Lowest energy at 2 flux quanta per cell in a rectangular lattice with plane group p2mm

A spinless charge in the infinite plane has H = (−i∇ − A)² + V, with

V = −0.3 C₁ − 0.2 C₂ + 0.4 C₃
C₁ = cos x
C₂ = cos y
C₃ = cos x cos y

The coordinates are the phases bᵢ·r of the cell's reciprocal basis, so ∇² = ∂x² + 1.5∂y², with energies in units of ħ²b₁²/2m. Reciprocal vectors G = (h, j) have integer entries, and |G|² = h² + 1.5j². Lengths are in units of 1/b₁. The field B = curl A is uniform, and B times the cell's area is 2π × 2. Bound the bottom E₀ of the spectrum.

Bounds are rounded outwards (lower ones down, upper ones up) unless marked ≈, and the factors exp(−X/2) and √(1 − exp(−X)) below are rounded up. Percentages come from the printed numbers.

The cell's area is 4π²/√1.5, so B ≈ 0.3898484, and without V the Landau levels are (2n + 1)B. Term by term V ≥ −(0.3×1 + 0.2×1 + 0.4×1) = −0.9, and subdividing the cell proves V ≥ v = −0.501. Hence E₀ ≥ B + v ≥ −0.112. By the diamagnetic inequality, E₀ is also at least its value with no field, which plane waves put above −0.060. To mix the two, let K = (−i∇ − A)² ≥ B and write H = 0.8K + (0.2K + V). The bracket is at least the bottom of −0.2∇² + V, which plane waves put above −0.168. So E₀ ≥ 0.8B − 0.168 ≥ 0.143, better than either.

Let P project on the lowest Landau level. It turns a wave exp(iG·r) into exp(−X/2) times a unitary, with X = |G|²/2B. These are the waves of V and V²:

wave | G² | sum of coefficients' sizes ≤ | X | exp(−X/2) ≤
C₁ | 1 | 1 | 1.283 | 0.527
C₂ | 1.5 | 1 | 1.924 | 0.383
C₃ | 2.5 | 1 | 3.206 | 0.202
C₄ = cos 2x | 4 | 1 | 5.13 | 0.077
C₅ = cos 2x cos y | 5.5 | 1 | 7.05 | 0.030
C₆ = cos 2y | 6 | 1 | 7.70 | 0.022
C₇ = cos x cos 2y | 7 | 1 | 8.98 | 0.012
C₈ = cos 2x cos 2y | 10 | 1 | 12.8 | 0.002

So ‖PVP‖ ≤ 0.3×0.527 + 0.2×0.383 + 0.4×0.202 = 0.3155. Each wave leaks out of the level with amplitude √(1 − exp(−X)), so the squared coupling to higher levels is at most (0.3×0.851 + 0.2×0.925 + 0.4×0.98)² ≤ 0.693. It's also at most ‖PV²P‖, and
V² = 0.105 − 0.08 C₁ − 0.12 C₂ + 0.12 C₃ + 0.085 C₄ − 0.12 C₅ + 0.06 C₆ − 0.08 C₇ + 0.04 C₈
makes that at most 0.105 + 0.08×0.527 + 0.12×0.383 + 0.12×0.202 + 0.085×0.077 + 0.12×0.03 + 0.06×0.022 + 0.08×0.012 + 0.04×0.002 ≤ 0.230. The two blocks of H are at least B − 0.3155 ≥ 0.0743 and 3B + v ≥ 0.6685. The 2×2 matrix with that diagonal and squared coupling 0.23 gives E₀ ≥ −0.193, which is no improvement. From above, the level's Gaussian state damps each wave by exp(−X). Centred at (0, 0)π, where C₁ ≈ 1.00, C₂ ≈ 1.00 and C₃ ≈ 1.00, it gives E₀ ≤ 0.294.

The unitaries for (1, 0) and (0, 1) commute up to exp(±2πi × 1/2), so they reduce to 2×2 clock and shift matrices, times phases exp(iθ₁) and exp(iθ₂). Now let P keep N levels. At each θ, Ritz's method gives an upper bound. Any E < (2N + 1)B + v is a lower one if no eigenvalue falls below it on subtracting [PV²P − (PVP)²]/[(2N + 1)B + v − E] (Schur). The best state's energy is stationary in θ, so a grid of half-spacing δ misses it by at most ½Σ|V(G)|(|h| + |j|)²δ² ≈ 1.05δ², an allowance that the lower bounds include.

N | (2N + 1)B + v | E₀ ≥ | E₀ ≤ | width/(B − E₀) | allowance for θ | time
1 | 0.67 | 0.149 | 0.215 | 36% | 0.00089 | 0.9 s
2 | 1.45 | 0.192 | 0.215 | 12% | 9.9×10⁻⁵ | 0.8 s
4 | 3.01 | 0.2023 | 0.2095 | 3.9% | 9.9×10⁻⁵ | 0.7 s
8 | 6.13 | 0.20478 | 0.20495 | 0.092% | 1.1×10⁻⁵ | 0.9 s
32 | 24.84 | 0.204799 | 0.204811 | 0.0065% | 1.1×10⁻⁵ | 4.0 s

So 0.204799 ≤ E₀ ≤ 0.204811, and the lattice lowers the energy by between 0.185037 and 0.185050. The lowest level's upper bound alone finds 94% of the proved 0.185037. At other fields:

flux quanta | B | E₀ | B − E₀
0 | 0 | [−0.060, −0.059] | [0.059, 0.060]
1 | 0.1949 | [0.048, 0.049] | [0.145, 0.147]
2 | 0.3898484 | [0.204799, 0.204811] | [0.185037, 0.185050]
4 | 0.7797 | [0.552, 0.554] | [0.225, 0.228]